⁶⁷Ge in the p3/2–f5/2–p1/2 shell model with a Gaussian force

⁶⁷Ge is modelled as four protons and seven neutrons outside an inert ⁵⁶Ni core, in the finite basis of the orbits 1p3/2, 0f5/2 and 1p1/2 at ε = 0, 0.8 and 1.1 MeV. They interact only through the force v exp(−r₁₂²/b²), for oscillator orbitals of length b, with v = −30, −30, 6 and 6 MeV in triplet-even, singlet-even, triplet-odd and singlet-odd states. Bound the ground-state energy E, the lowest of 44,133 levels.

Bounds are rounded outwards (lower ones down, upper ones up). Gaps come from the printed numbers, and each set of other percentages is rounded to sum to 100%, counting any unlisted rest.

Diagonal elements of the interaction V, in MeV:
p3/2–p3/2, J = 0…3: −1.77, −1.03, −0.44, −1.75
p3/2–f5/2, J = 1…4: −2.13, −1.09, −0.75, −0.95 (T = 0) and 0.30, −0.02, −0.001, −0.70 (T = 1)
p3/2–p1/2, J = 1, 2: −1.92, −1.75 (T = 0) and 0.22, −1.10 (T = 1)
f5/2–f5/2, J = 0…5: −1.23, −0.98, −0.45, −0.74, −0.13, −1.68
f5/2–p1/2, J = 2, 3: −0.61, −1.44 (T = 0) and −0.58, 0.07 (T = 1)
p1/2–p1/2, J = 0, 1: −0.78, −1.35
Between J = 0 pairs in p3/2, f5/2, p1/2, V ≈ [−1.77, −0.59, −1.41; −0.59, −1.23, −0.37; −1.41, −0.37, −0.78].

Average over all determinants of protons (p3/2)⁴, neutrons (p3/2)⁴ (f5/2)³. Pair counts times means of the unrounded V, isospin 0 then 1, are 10·(−1.538) + 18·(−0.663) for p3/2–p3/2, 6·(−1.069) + 18·(−0.229) for p3/2–f5/2 and 3·(−0.308) for f5/2–f5/2. With Σε = 2.4, this centroid gives E ≤ −36.37.

H is the sum over 55 pairs of V + (ε₁ + ε₂)/10, whose lowest eigenvalues, with their (J, T), are at least −2.956 (0, 1), −2.830 (1, 0), −2.629 (1, 0) and −1.984 (2, 0). So E ≥ 55·(−2.956) ≥ −162.58. By Sasaki's bound one pair state holds at most (11 − 1)/2 = 5 pairs, so filling the multiplets gives E ≥ 15·(−2.956) + 15·(−2.830) + 15·(−2.629) + 10·(−1.984) ≥ −146.07.

Minimizing ⟨H⟩ over two-body density matrices that obey necessary conditions gives a lower bound. Coupled to good angular momentum, the matrix has 63 entries, with ⟨T²⟩ ≥ 15/4. D, Q and G require ⟨O†O⟩ ≥ 0 for O = aa, a†a† and a†a, and T1 and T2 require ⟨O†O + OO†⟩ ≥ 0 for a†a†a† and a†a†a, in blocks labelled by the rank and isospin of O. Where a row's optimum clearly violates a block not yet imposed, one is named. The last row gives up isospin averaging, to fix exactly Z = 4 valence protons.
conditions | blocks, largest size | E ≥ | gap | violated eigenvalue | time
D | 10, 5 | −162.56 | 1302% | G(1, 0): −7.6 | 40 ms
DQ | 20, 5 | −147.56 | 1135% | G(2, 0): −4.3 | 60 ms
DG | 22, 8 | −50.13 | 53% | Q(1, 0): −0.048 | 90 ms
DQG | 32, 8 | −50.09 | 52% | T2(1/2, 1/2): −0.094 | 0.1 s
+T1 | 45, 22 | −49.16 | 42% | T2(3/2, 1/2): −0.066 | 0.2 s
+T2 | 60, 66 | −48.00 | 29% | – | 2 s
+sharp Z | 64, 130 | −46.36 | 11% | – | 19 s
From above, Hartree–Fock (0.2 s) gives −44.38 and diagonalization (44,133 states, 6 s) gives −45.37. So −46.36 ≤ E ≤ −45.37 MeV, with the lower bound from the +sharp Z row, whose own certificate isn't printed. Gaps to that upper bound are shares of 9.00 MeV, the trial state's gain below the centroid.

In the trial state, the DQG certificate's squares make up its gap of 4.72 MeV (G 87%, D 13%, Q under 1%). Of its 12 G blocks, these matter most. Listed, from unrounded values, are the lowest eigenvalue at the DQ optimum, the MeV lost if the block is dropped, its squares' value in the trial state, and the main transitions in its leading square.
block | eigenvalue | loss | value | transitions
(1, 0) | −4.12 | 11 | 0.56 | 32% p3/2→p3/2, 27% f5/2→f5/2, 18% p1/2→p3/2
(1, 1) | −1.19 | 4.3 | 2.23 | 30% p3/2→p3/2, 30% f5/2→f5/2, 19% p1/2→p3/2
(2, 0) | −4.27 | 1.6 | 0.33 | 41% f5/2→p1/2, 28% f5/2→p3/2, 11% f5/2→f5/2
(3, 0) | −4.07 | 0.96 | 0.28 | 66% f5/2→f5/2, 23% f5/2→p1/2, 10% p3/2→p3/2
(2, 1) | −1.14 | 0.74 | 0.52 | 32% p1/2→p3/2, 26% f5/2→p1/2, 18% f5/2→p3/2
(4, 0) | −2.26 | 0.21 | 0.19 | 90% f5/2→p3/2, 8% p3/2→f5/2

The orbits' occupations (uncertified), and the number of pairs in the fullest J = 0 isotriplet, with I the total spin:
optimum | p3/2 | f5/2 | p1/2 | pairs | ⟨I²⟩
DQ | 4.00 | 5.00 | 2.00 | 39.00 | −510.3
DQG | 6.52 | 1.43 | 3.06 | 3.07 | 0.2
+T1 | 6.39 | 1.92 | 2.70 | 3.30 | 0.01
+T2 | 6.88 | 1.15 | 2.97 | 2.86 | 0.8
Hartree–Fock | 7.05 | 1.08 | 2.87 | 2.44 | 12.9
diagonalization | 7.06 | 1.21 | 2.73 | 2.76 | 8.8

Neighbouring nuclei, with the same H, have these two lower bounds and upper bound:
nucleus | DQG | +T2, proton number fixed exactly | E ≤
⁶⁵Ge | −39.54 | −37.59 | −36.34
⁶⁶Ge | −44.88 | −42.24 | −42.03
⁶⁷Ge | −50.09 | −46.36 | −45.37
⁶⁸Ge | −55.08 | −50.36 | −50.13
⁶⁹Ge | −59.07 | −53.99 | −53.08
Removing a neutron from ⁶⁷Ge changes E by 3.13 to 4.33 MeV. E(⁶⁶Ge) + E(⁶⁸Ge) − 2E(⁶⁷Ge) is between −1.86 and 0.56, which leaves its sign open.